Lowest level of a polyomino of 17 squares with free and hard walls

· · A B C D
E F G H I ·
J K L · · ·
M N · · · ·
O P · · · ·
Q · · · · ·

In the union of these 17 unit squares, a particle has the energy ∫|∇ψ|² + ∮αψ², so that ∂ψ/∂n + αψ = 0 on the boundary. Here α = ∞ (hard, ψ = 0) along the bottom of P; and α = 0 (free, or Neumann) on every other wall. Bound the lowest eigenvalue λ, in the continuum. Where is the coarse lower bound's slack?

Bounds are rounded outwards (lower ones down, upper ones up). Gaps come from the printed bounds.

Along a straight run of squares, the energy per unit probability is at least the lowest level of an interval with the same length and end coefficients.

direction | runs | length | α at the ends | level ≥
along x | ABCD | 4 | 0, 0 | 0
along x | EFGHI | 5 | 0, 0 | 0
along x | JKL | 3 | 0, 0 | 0
along x | MN, OP | 2 | 0, 0 | 0
along x | Q | 1 | 0, 0 | 0
along y | AGL | 3 | 0, 0 | 0
along y | BH, CI | 2 | 0, 0 | 0
along y | D | 1 | 0, 0 | 0
along y | EJMOQ | 5 | 0, 0 | 0
along y | FKNP | 4 | 0, ∞ | 0.1542

No square's two runs are cheaper than A's, so slicing gives only λ ≥ 0.

From above, try a piecewise bilinear ψ with these corner values:

 ·  · 13 13 14 15 15
 9 10 12 13 14 15 15
 9  9 10 12 14 14  ·
 7  7  8 10  ·  ·  ·
 4  4  4  ·  ·  ·  ·
 2  0  0  ·  ·  ·  ·
 1  1  ·  ·  ·  ·  ·

Summed over A to Q, ∫|∇ψ|² = (4 + 6 + 6 + 0 + 4 + 28 + 28 + 16 + 4 + 24 + 30 + 48 + 54 + 76 + 64 + 96 + 10)/6 = 83 and ∫ψ² = (5854 + 6564 + 7572 + 8100 + 3082 + 3796 + 4984 + 6328 + 7312 + 2316 + 2616 + 3624 + 1116 + 1228 + 256 + 192 + 40)/36 = 1805. So λ ≤ 83/1805 ≤ 0.04599.

Hersch's method gives each shared edge its own number p, and adds p∫ψ² over that edge to the energy on one side and −p∫ψ² on the other, which changes nothing in total. Each square then separates into intervals with these Robin coefficients at their ends (α at walls), and λ is at least the lowest square's level. The table gives each interval's two coefficients and its ground state, with rounded constants and coordinates measured within the square, and adds up the exact levels, each rounded down.

square | x ends: ground state | y ends: ground state | level ≥
A | (0, −0.061): cosh(0.250x) | (0.101, 0): cos(0.313(1−y)) | −0.0623 + 0.0976 = 0.0353
B | (0.061, −0.052): cos(0.0762x − 0.67) | (0.03, 0): cos(0.172(1−y)) | 0.0058 + 0.0297 = 0.0355
C | (0.052, −0.035): cos(0.123x − 0.40) | (0.02, 0): cos(0.141(1−y)) | 0.0150 + 0.0198 = 0.0348
D | (0.035, 0): cos(0.186(1−x)) | (0, 0): 1 | 0.0345
E | (0, −0.088): cosh(0.301x) | (0.131, 0): cos(0.354(1−y)) | −0.0907 + 0.1254 = 0.0347
F | (0.088, −0.15): cosh(0.277x + 0.33) | (0.116, 0): cos(0.334(1−y)) | −0.0768 + 0.1116 = 0.0348
G | (0.15, −0.13): sin(0.0223x + 0.15) | (0.152, −0.101): cos(0.187y − 0.68) | 0.0004 + 0.0350 = 0.0354
H | (0.13, −0.056): cos(0.255x − 0.47) | (0, −0.03): cosh(0.174y) | 0.0651 − 0.0304 = 0.0347
I | (0.056, 0): cos(0.234(1−x)) | (0, −0.02): cosh(0.142y) | 0.0549 − 0.0202 = 0.0347
J | (0, −0.067): cosh(0.262x) | (0.276, −0.131): cos(0.322y − 0.71) | −0.0686 + 0.1037 = 0.0351
K | (0.067, −0.209): cosh(0.405x + 0.17) | (0.376, −0.116): cos(0.446y − 0.70) | −0.1637 + 0.1989 = 0.0352
L | (0.209, 0): cos(0.442(1−x)) | (0, −0.152): cosh(0.400y) | 0.1952 − 0.1601 = 0.0351
M | (0, 0.007): cos(0.0836x) | (0.422, −0.276): sin(0.168y + 0.38) | 0.0069 + 0.0281 = 0.0350
N | (−0.007, 0): cosh(0.0838(1−x)) | (0.677, −0.376): sin(0.205y + 0.29) | −0.0071 + 0.0422 = 0.0351
O | (0, 0.685): cos(0.744x) | (−0.035, −0.422): cosh(0.720y − 0.049) | 0.5536 − 0.5187 = 0.0349
P | (−0.685, 0): cosh(0.935(1−x)) | (∞, −0.677): sin(0.953y) | −0.8738 + 0.9087 = 0.0349
Q | (0, 0): 1 | (0, 0.035): cos(0.186y) | 0.0345

Hence λ ≥ 0.0345, set by D and Q. Subdividing tightens this. Each row below uses the optimal p on its grid for the lower bound, and Rayleigh–Ritz with piecewise biquadratic functions for the upper one. Graded parts grow as 1:3:5:… from both ends.

parts per side | numbers p | functions | lower | upper | gap/upper | time
1 | 22 | 90 | 0.0350 | 0.0418 | 16% | 10 ms
2 equal | 112 | 316 | 0.0373 | 0.0411 | 9.2% | 20 ms
4 graded | 496 | 1176 | 0.0389 | 0.0406 | 4.2% | 60 ms
8 graded | 2080 | 4528 | 0.03969 | 0.04031 | 1.5% | 0.2 s
16 graded | 8512 | 17760 | 0.03997 | 0.04022 | 0.62% | 1.1 s

With undivided squares, the best p makes all 17 levels equal, and their Lagrange multipliers act as probabilities. On the best trial state the 17 inequalities have a total slack of 0.04022 − 0.0350 ≈ 0.0052. The shares, uncertified, are:

square | multiplier | trial probability | slack
D | 11.6% | 12.3% | 0.1%
C | 10.9% | 11.5% | <0.1%
I | 10.6% | 11.1% | 0.3%
B | 9.8% | 10.2% | 0.4%
H | 9.5% | 9.7% | 2.6%
A | 8.9% | 9.0% | 2.4%
G | 7.4% | 7.5% | 1.7%
L | 5.9% | 5.8% | 6.6%
F | 5.6% | 5.6% | 2.0%
E | 4.8% | 4.7% | 0.1%
K | 4.3% | 4.2% | 1.5%
J | 3.7% | 3.5% | 1.0%
N | 2.2% | 1.9% | 7.0%
M | 2.2% | 1.8% | 5.0%
O | 1.1% | 0.6% | 40.5%
P | 0.5% | 0.3% | 13.7%
Q | 1.0% | 0.3% | 15.1%